Sturmian bounds for H₆⁵⁺ as a piece of the simple cubic lattice

Nuclei 1–6, each of charge 1, are fixed at (0,0,0), (0,1,0), (0,1,1), (1,1,1), (1,2,1) and (2,1,1), in units of 2. An electron in ℝ³, at distances r₁, …, r₆ from them, has H = −½Δ − 1/r₁ − … − 1/r₆ in atomic units. We enclose its ground energy E.

Bounds are rounded outwards (lower ones down, upper ones up), and the ratios Mv/v up for E's lower bound and down for its upper one. Gaps and percentages of −E come from the printed bounds.

The point group is C₁, and no two sites are equivalent. The table gives the distances Rᵢⱼ, the potential of the other charges Zⱼ, and ⟨H⟩ (rounded up) in each nucleus's own 1s orbital. Distances, overlaps and matrices are shown rounded, but used unrounded.
site | to 1 | to 2 | to 3 | to 4 | to 5 | to 6 | Σ Zⱼ/Rᵢⱼ | 1s energy
1 | 0 | 2 | 2.83 | 3.46 | 4.90 | 4.90 | 1.55 | −2.01
2 | 2 | 0 | 2 | 2.83 | 3.46 | 4.47 | 1.87 | −2.30
3 | 2.83 | 2 | 0 | 2 | 2.83 | 4 | 1.96 | −2.39
4 | 3.46 | 2.83 | 2 | 0 | 2 | 2 | 2.14 | −2.55
5 | 4.90 | 3.46 | 2.83 | 2 | 0 | 2.83 | 1.70 | −2.16
6 | 4.90 | 4.47 | 4 | 2 | 2.83 | 0 | 1.53 | −1.99
Site 4 gives E ≤ −2.55, and merging all 6 units of charge gives E ≥ −18.

In the inner product of −½Δ + k²/2, k/rᵢ = Σₙ Pᵢₙ/n, where Pᵢₙ projects on the n² Sturmians of shell n about site i (hydrogen orbitals, all with exponent k). So H ≥ −k²/2 exactly when K = Σ ZᵢPᵢₙ/n is at most k (Birman–Schwinger). Past shell N, replacing 1/n by 1/(N+1) raises K and gives a lower bound on E, while replacing it by 0 gives an upper bound. As Σₙ Pᵢₙ = 1, either leaves a finite matrix.

For N = 1, K ≤ 3 + ½Σ ZᵢPᵢ₁, and that sum's nonzero eigenvalues are those of Mᵢⱼ = S(Rᵢⱼ)Zⱼ, with the overlap S(R) = (1+kR)e^(−kR). For a positive v, the top one lies between the least and greatest (Mv)ᵢ/vᵢ (Collatz–Wielandt). At k = 3.55, S(2) = 0.0067 and the rest are under 0.0005. With v = 1 the greatest ratio is 1.021. So K ≤ 3 + 1.021/2 ≤ 3.55, and E ≥ −6.30125.
For the upper bound, K ≥ Σ ZᵢPᵢ₁. At k = 1.48, S(2) = 0.205, S(2.83) = 0.079, S(3.46) = 0.036, S(4) = 0.019, S(4.47) = 0.010 and S(4.90) = 0.0059. Here are M and a v:
M | 1 | 2 | 3 | 4 | 5 | 6 | v | Mv/v
1 | 1 | 0.205 | 0.079 | 0.036 | 0.006 | 0.006 | 3 | 1.491
2 | 0.205 | 1 | 0.205 | 0.079 | 0.036 | 0.010 | 4 | 1.572
3 | 0.079 | 0.205 | 1 | 0.205 | 0.079 | 0.019 | 5 | 1.531
4 | 0.036 | 0.079 | 0.205 | 1 | 0.205 | 0.205 | 6 | 1.481
5 | 0.006 | 0.036 | 0.079 | 0.205 | 1 | 0.079 | 4 | 1.506
6 | 0.006 | 0.010 | 0.019 | 0.205 | 0.079 | 1 | 3 | 1.565
So K reaches 1.481 ≥ 1.48, and E ≤ −1.0952.

More shells, with k tuned, give these bounds in interval arithmetic.
N | functions | tail 6/(N+1) | lower | upper | gap/(−E) | time
1 | 6 | 3 | −6.16 | −1.12 | 185% | 50 ms
2 | 30 | 2 | −3.70 | −1.65 | 75% | 50 ms
3 | 84 | 3/2 | −3.00 | −2.13 | 32% | 40 ms
4 | 180 | 6/5 | −2.83 | −2.46 | 14% | 70 ms
6 | 546 | 6/7 | −2.758 | −2.696 | 2.3% | 0.3 s
8 | 1224 | 2/3 | −2.747 | −2.725 | 0.81% | 1.4 s
9 | 1710 | 3/5 | −2.745 | −2.729 | 0.59% | 2.6 s
From N = 6 to 9 the gap falls like N^−3.3. The upper bound passes site 4's −2.55 by N = 6. An uncertified Ritz calculation in 294 Gaussians gives −2.739.

A cut only misprices the weight beyond it. Here, uncertified, are the N = 9 trial state's weights ⟨Pᵢₙ⟩ in percent, the Gaussians' ⟨1/rᵢ⟩ = −∂E/∂Zᵢ, and the same derivative of the N = 2 lower bound.
site | n=1 | 2 | 3 | 4 | 5 | 6 | n>6 | ⟨1/rᵢ⟩ | at N=2
1 | 1.5 | 5.5 | 16.0 | 26.9 | 25.5 | 14.3 | 10.3 | 0.356 | 0.907
2 | 9.2 | 17.8 | 26.8 | 25.4 | 13.2 | 4.0 | 3.6 | 0.530 | 1.10
3 | 20.5 | 30.2 | 28.5 | 14.3 | 4.2 | 0.9 | 1.4 | 0.714 | 1.27
4 | 35.0 | 32.2 | 20.0 | 8.7 | 2.5 | 0.5 | 1.1 | 0.869 | 1.43
5 | 6.1 | 16.2 | 30.8 | 28.8 | 11.4 | 3.3 | 3.4 | 0.496 | 1.01
6 | 2.0 | 7.5 | 20.2 | 28.9 | 21.6 | 10.5 | 9.3 | 0.382 | 0.942
So ⟨−½Δ⟩ ≈ −2.739 + 0.356 + 0.530 + 0.714 + 0.869 + 0.496 + 0.382 ≈ 0.61. Cutting only some sites from 6 shells to 2 drops the lower bound from −2.758 to −2.940 for {1} (6.7% of −E), −2.925 for {6} (6.1%), −2.868 for {2} (4.0%), −2.863 for {5} (3.8%), −2.808 for {3} (1.8%) and −2.794 for {4} (1.3%).

Changing the charge of {3}, at N = 6:
charge | E
0.25 | [−2.331, −2.272]
0.5 | [−2.456, −2.398]
0.75 | [−2.595, −2.538]
1 | [−2.758, −2.696]
1.25 | [−2.971, −2.883]
1.5 | [−3.28, −3.10]
E is concave in it, with slope −⟨1/r₃⟩. So the chords from 1 to 0.25 and 1.25 prove 0.48 ≤ ⟨1/r₃⟩ ≤ 1.10.